Anisotropic Rabi model with a Stark term and a Kerr term: lowest level of a sector

A doublet (σz = ±1, σ₊ = σ₋† = |↑⟩⟨↓|) couples to an untruncated oscillator a. In units of a's quantum,
H = a†a + 0.5σz + 0.5σz a†a + 0.2a†²a² + 0.8(aσ₊ + a†σ₋) + 0.4(a†σ₊ + aσ₋).
Enclose the lowest energy E among the states that H connects to |0,↓⟩ (no quanta).

Bounds, which may include a small safety margin, are rounded outwards (lower ones down, upper ones up). Gaps, misses and percentage errors come from the printed numbers.

aσ₊ annihilates |0,↓⟩, and a†σ₊ and a†σ₋ alternately generate |0,↓⟩, |1,↑⟩, |2,↓⟩, |3,↑⟩, |4,↓⟩, …. In this chain d(n) = ⟨n|H|n⟩ and β(n) = ⟨n−1|H|n⟩², counting sites from 0.
|2j,↓⟩: d(2j) = 2j − 0.5 − 0.5(2j) + 0.2(2j)(2j−1) = 0.8j² + 0.6j − 0.5, β(2j) = 0.64(2j).
|2j+1,↑⟩: d(2j+1) = (2j+1) + 0.5 + 0.5(2j+1) + 0.2(2j+1)(2j) = 0.8j² + 3.4j + 2, β(2j+1) = 0.16(2j+1).
Thus d = −0.5, 2, 0.9, 6.2, 3.9, 12, 8.5, 19.4, … and β = 0, 0.16, 1.28, 0.48, 2.56, 0.8, 3.84, 1.12, ….

For any weight q > 0, a link can lower the energy by at most qψ(n)² + (β/q)ψ(n−1)², by a completed square. So H ≥ diag R, with R(n) = d(n) − q(n) − β(n+1)/q(n+1) and q(0) = 0. The weights q(2j) = 0.64(2j) and q(2j+1) = 1.6(2j+1) give
R(2j) = 0.8j² + 0.6j − 0.5 − 0.64(2j) − 0.1 = 0.8j² − 0.68j − 0.6,
R(2j+1) = 0.8j² + 3.4j + 2 − 1.6(2j+1) − 1 = 0.8j² + 0.2j − 0.6.
So R = −0.6, −0.6, −0.48, 0.4, 1.24, … and E ≥ R(0) = −0.6.

Now keep sites 0 to 4 exact. Beyond site 4, R(n) ≥ R(5) = 3 ≥ x = −0.5947, so there the pivots of H − x, eliminated inwards by p(n) = d(n) − x − β(n+1)/p(n+1), are at least q(n). From q(5) = 8, rounding down:
p(4): 4.4947 − 0.8/8 → 4.3947
p(3): 6.7947 − 2.56/4.3947 → 6.2121
p(2): 1.4947 − 0.48/6.2121 → 1.4174
p(1): 2.5947 − 1.28/1.4174 → 1.6916
p(0): 0.0947 − 0.16/1.6916 → 0.0001
All are positive, so E ≥ −0.5947. The state ψ = (100, −24, 19, −2, 1) has Σψ² = 10942 and Σdψ² = −5000 + 1152 + 324.9 + 24.8 + 3.9 = −3494.4, and the links subtract 2(2400√0.16 + 456√1.28 + 38√0.48 + 2√2.56) ≥ 3010.8, so ⟨H⟩ ≤ (−3494.4 − 3010.8)/10942 ≤ −0.5945.

The coupling lowers the level by S = d(0) − E ≈ 0.0946. Each row is a separate certificate, whose pivots keep more digits than the worked ones.
last site kept | lower (pivots) | upper (chain cut there) | gap/S | time
1 | −0.601 | −0.562 | 0.41 | 3 ms
2 | −0.5954 | −0.5922 | 0.034 | 3 ms
3 | −0.59478 | −0.59437 | 0.0043 | 3 ms
4 | −0.5945917 | −0.5945864 | 5.6e-5 | 3 ms
5 | −0.59459004 | −0.59458974 | 3.2e-6 | 3 ms
6 | −0.5945898669 | −0.5945898655 | 1.5e-8 | 3 ms

The bound −0.6 misses by 5.7% of S, of which 82% is ⟨R⟩ − R(0) and 18% the dropped squares. Uncertified, ⟨a†a⟩ ≈ 0.118 and ⟨σz⟩ ≈ −0.897.

Second-order perturbation theory about site 0 gives −0.5 − 0.16/2.5 ≈ −0.5640, which is too high by 32% of S. Fourth order adds (0.16/2.5²)(0.16/2.5 − 1.28/1.4) ≈ −0.0218, and the sum, −0.5858, is too high by 9.3% of S. Without the odd links (rotating-wave approximation) the lowest level is the unpaired |0,↓⟩, at −0.5, which is too high by 100% of S.

With the couplings scaled by λ, new round weights, and the miss and S taken from each row's upper bound:
λ | bound from the least R | E | its miss/S
0.25 | −0.505000 | [−0.504087, −0.504086] | 22%
0.5 | −0.52000 | [−0.51748, −0.51747] | 14%
1.5 | −0.960 | [−0.854, −0.853] | 30%
2 | −1.740 | [−1.379, −1.378] | 41%
3 | −3.252 | [−2.748, −2.747] | 22%